11 repelling beads joined by 10 springs into a tree

Classical beads a to k move in a plane. Each of the springs ab, bc, bk, cd, cg, ch, ci, cj, de, df has the energy r²/2, and each of the 55 pairs of beads adds 1/r², r being their distance. Springs can cross. Enclose the lowest energy E₀.

Bounds are rounded outwards (lower ones down, upper ones up), the best c down, and energies in other dimensions up. Unless stated otherwise, gaps come from the printed bounds.

For any w > 0, 1/r² ≥ m(w) − wr²/2 with m = √(2w), and equality at w = 2/r⁴. Giving each pair a weight w leaves Σ m(w) plus a quadratic form in the positions, with the matrix Ω = L − L(w), where L is the springs' graph Laplacian and L(w) that of the weights. So Ω ⪰ 0 proves E₀ ≥ Σ m(w).

Equal weights. The degrees are 1, 3, 6, 3, 1, 1, 1, 1, 1, 1, 1, and det(λ − L) = λ(λ − 1)⁵(λ² − 4λ + 1)(λ³ − 11λ² + 29λ − 11). Its lowest nonzero root, 0.2679, must cover the eigenvalue 11w of L(w), so w = 0.02435 (rounded down) and E₀ ≥ 12.13.

Paths. There are 10, 21, 20, 4 pairs at graph distances D = 1, 2, 3, 4. Try w = c/D⁴. By Cauchy–Schwarz a pair's r² is at most D times the sum of r² along a shortest path, so it loads each spring there by c/D³, shared equally among such paths. The loads, divided by c, are
bc cd: 1 + 7/8 + 12/27 + 4/64 = 2.3819
cg ch ci cj: 1 + 5/8 + 4/27 = 1.7731
ab bk de df: 1 + 2/8 + 5/27 + 2/64 = 1.4664
Loads up to 1 keep Ω ⪰ 0, so c ≈ 0.4198. The unrounded c gives m ≈ 0.9163, 0.2291, 0.1018, 0.0573 and E₀ ≥ 16.23. Testing Ω directly allows c = 0.5558, for 18.68.

Free weights. E is convex in the Gram matrix of the beads, so its minimum in 10 dimensions is easy to find, and its unrounded distances give the best w, here rounded down.
pairs | D | r | w | m | r in 2D
ab bk de df | 1 | 1.338 | 0.624 | 1.1171 | 1.36
bc cd | 1 | 1.682 | 0.249 | 0.7057 | 1.89
cg ch ci cj | 1 | 1.440 | 0.465 | 0.9644 | 1.42
ac ce cf ck | 2 | 2.764 | 0.0342 | 0.2615 | 3.03
ak ef | 2 | 1.983 | 0.129 | 0.5079 | 1.85
bd | 2 | 2.855 | 0.0301 | 0.2454 | 3.78
bg bh bi bj dg dh di dj | 2 | 2.420 | 0.0582 | 0.3412 | 1.71–2.88
gh gi gj hi hj ij | 2 | 2.181 | 0.0884 | 0.4205 | 1.42–2.84
ad be bf dk | 3 | 3.789 | 0.0097 | 0.1393 | 4.86
ag ah ai aj eg eh ei ej fg fh fi fj gk hk ik jk | 3 | 3.341 | 0.016 | 0.1789 | 2.19–4.19
ae af ek fk | 4 | 4.620 | 0.00438 | 0.0936 | 5.77–6.06
Ω has the diagonal 0.13, 1.221, 3.505, 1.221, 0.13, 0.13, 0.089, 0.089, 0.089, 0.089, 0.13, and exact elimination finds only the positive pivots 0.130, 0.136, 0.368, 0.582, 0.001, 0.0008, 0.0008, 0.0008, 0.0007, 0.0005. So E₀ ≥ 21.09. Weights of 14 digits (0.01 s) give 21.10, and with the best of 150 descents in 2D,
21.10 ≤ E₀ ≤ 22.61.

Relative to the upper bound, the gap is 46% with equal weights, 28% with paths, 17% with the best c and 6.7% with free weights. The relaxed optimum spans 7 dimensions (numerically), with Σx² = 23.5, 7.70, 2.38, 2.38, 2.38, 1.97, 1.97 along its principal axes. The trial has Σx² = 42.5, 9.48. Of the gap, from unrounded values, under 0.1% is the quadratic form Ω, and the tangents lose over 99.9%, led by the rows of gh (31.6%), bg (28.9%) and ag (24.3%). The best energies found in 1D (38.96) and in 3D (21.45) obey the same bound.